Temple and Schur bounds for Cr₆ as a face-sharing double cubane

All 6 sites are Cr³⁺ (s = 3/2). H = Σ J Sᵢ·Sⱼ over 11 bonds (model values, cm⁻¹):
J = 21 on 2–6
J = 20 on 2–4
J = 16 on 1–2, 1–3, 1–4, 1–5, 1–6, 2–3, 2–5, 3–4, 5–6
Bound E(S), the lowest energy of total spin S, and find the ground state's spin.

Bounds are rounded outwards (lower ones down, upper ones up), and the squared elements w and the terms of Schur's sum are rounded up. Errors and differences come from the printed numbers.

With S(…) summing spins, H is H₀ = 16 S₃·S₄ + 16 S₅·S₆ + 16 S₁·S(3,4,5,6) + 16 S(1,3,4,5,6)·S₂ plus V = 4 S₂·S₄ + 5 S₂·S₆. If S(3,4), S(5,6), S(3,4,5,6) and S(1,3,4,5,6) have spins a, b, c and d, H₀ has Kambe's levels ε = 8 a(a+1) + 8 b(b+1) − 8 c(c+1) + 8 S(S+1) − 180. Piece by piece,
  4 S₂·S(4,6) ≥ −4×(3/2)×(3 + 1) = −24
  S₂·S₆ ≥ −(3/2)×(3/2 + 1) = −3.75
Pairs in several pieces get their full J: 4 + 1 = 5 on 2–6. So V ≥ −24 − 3.75 = −27.75.

By Weyl, a sector's nth level is at least its nth ε − 27.75; ρ is this bound for n = 2. Its first Kambe state has ⟨H⟩ = η ≥ E, where each bond of V adds J × projection factors × the dot product of the groups it joins. V's squared elements w to other states follow from 6j symbols, and only nonzero ones are listed. Temple gives E ≥ η − Σw/(ρ − η) if η < ρ. The Schur complement gives E ≥ L if L < ρ and Σ w/(ε − 27.75 − L) ≤ η − L.

S = 3, 120 multiplets: (a, b, c, d) = (3, 3, 6, 9/2) at ε = −228, (2, 3, 5, 7/2) at −180, (3, 2, 5, 7/2) at −180, (2, 3, 5, 9/2) at −180, …
  η = −228 + 4×(7/22)×(−33/4) + 5×(7/22)×(−33/4) = −251.625, and ρ = −207.75.
  To (2, 3, 5, 7/2) at −180: w = 4²×39/44 < 14.19
  To (3, 2, 5, 7/2) at −180: w = 5²×39/44 < 22.16
  To (2, 3, 5, 9/2) at −180: w = 4²×39/352 < 1.773
  To (3, 2, 5, 9/2) at −180: w = 5²×39/352 < 2.77
  To (3, 3, 5, 7/2) at −132: w = (4 − 5)²×39/88 < 0.4432
  To (3, 3, 5, 9/2) at −132: w = (4 − 5)²×39/704 < 0.0554
  Temple: E ≥ −251.625 − 41.3916/43.875 ≥ −252.569.
  Schur: L = −252.544 works, as 14.19/44.794 + 22.16/44.794 + 1.773/44.794 + 2.77/44.794 + 0.4432/92.794 + 0.0554/92.794 ≤ 0.3168 + 0.4948 + 0.0396 + 0.0619 + 0.0048 + 0.0006 = 0.9185 ≤ 0.919.

S = 2, 120 multiplets: (a, b, c, d) = (2, 3, 5, 7/2) at ε = −228, (3, 2, 5, 7/2) at −228, (2, 2, 4, 5/2) at −196, (2, 2, 4, 7/2) at −196, …
  η = −228 + 4×(4/15)×(−27/4) + 5×(2/5)×(−27/4) = −248.7. The lowest ε is degenerate, so Weyl's E ≥ −255.75 stands.

S = 1, 90 multiplets: (a, b, c, d) = (2, 2, 4, 5/2) at ε = −228, (1, 3, 4, 5/2) at −212, (3, 1, 4, 5/2) at −212, (1, 2, 3, 3/2) at −196, …
  η = −228 + 4×(5/14)×(−21/4) + 5×(5/14)×(−21/4) = −244.875, and ρ = −239.75.
  To (1, 2, 3, 3/2) at −196: w = 4²×162/175 < 14.812
  To (2, 1, 3, 3/2) at −196: w = 5²×162/175 < 23.143
  To (1, 2, 3, 5/2) at −196: w = 4²×729/1400 < 8.3315
  To (2, 1, 3, 5/2) at −196: w = 5²×729/1400 < 13.018
  To (2, 3, 4, 5/2) at −180: w = 5²×45/128 < 8.7891
  To (3, 2, 4, 5/2) at −180: w = 4²×45/128 = 5.625
  To (2, 2, 3, 3/2) at −164: w = (4 − 5)²×27/140 < 0.19286
  To (2, 2, 3, 5/2) at −164: w = (4 − 5)²×243/2240 < 0.10849
  To (2, 3, 3, 3/2) at −116: w = 5²×9/1400 < 0.16072
  To (3, 2, 3, 3/2) at −116: w = 4²×9/1400 < 0.10286
  To (2, 3, 3, 5/2) at −116: w = 5²×81/22400 < 0.090402
  To (3, 2, 3, 5/2) at −116: w = 4²×81/22400 < 0.057858
  Temple: E ≥ −244.875 − 74.43179/5.125 ≥ −259.399, worse than Weyl's −255.75.
  Schur: L = −247.72 works, as 14.812/23.97 + 23.143/23.97 + 8.3315/23.97 + 13.018/23.97 + 8.7891/39.97 + 5.625/39.97 + 0.19286/55.97 + 0.10849/55.97 + 0.16072/103.97 + 0.10286/103.97 + 0.090402/103.97 + 0.057858/103.97 ≤ 0.61794 + 0.9655 + 0.34759 + 0.5431 + 0.2199 + 0.14074 + 0.00345 + 0.00194 + 0.00155 + 0.00099 + 0.00087 + 0.00056 = 2.84413 ≤ 2.845.

Diagonalization certifies −252.29753 ≤ E(3) ≤ −252.29752. Errors from that upper end, relative to η − E ≈ −251.625 + 252.29752 = 0.67252, with Schur and Ritz keeping the lowest Kambe states exactly:
  Weyl: ≥ −255.75 (513%)
  Temple: ≥ −252.569 (40%)
  1 state: ≥ −252.544 (37%), ≤ −251.625 (100%)
  5 states: ≥ −252.3022 (0.70%), ≤ −252.282 (2.3%)
  16 states: ≥ −252.29760 (0.012%), ≤ −252.29726 (0.039%)
Second-order perturbation theory, −251.625 − 14.19/48 − 22.16/48 − 1.773/48 − 2.77/48 − 0.4432/96 − 0.0554/96 ≈ −252.482, is too low by 27% of η − E.

For other spins Weyl gives E(0) ≥ −239.75 from (1, 2, 3, 3/2), E(4) ≥ −191.75 from (3, 3, 6, 9/2), E(5) ≥ −111.75 from (3, 3, 6, 9/2), and no less for the rest. That leaves S = 2 and 3 open. With every sector diagonalized, E(3) ≤ −252.29752 and any other spin has E ≥ −249.9073, so 3 is lowest, by at least 2.39022 cm⁻¹.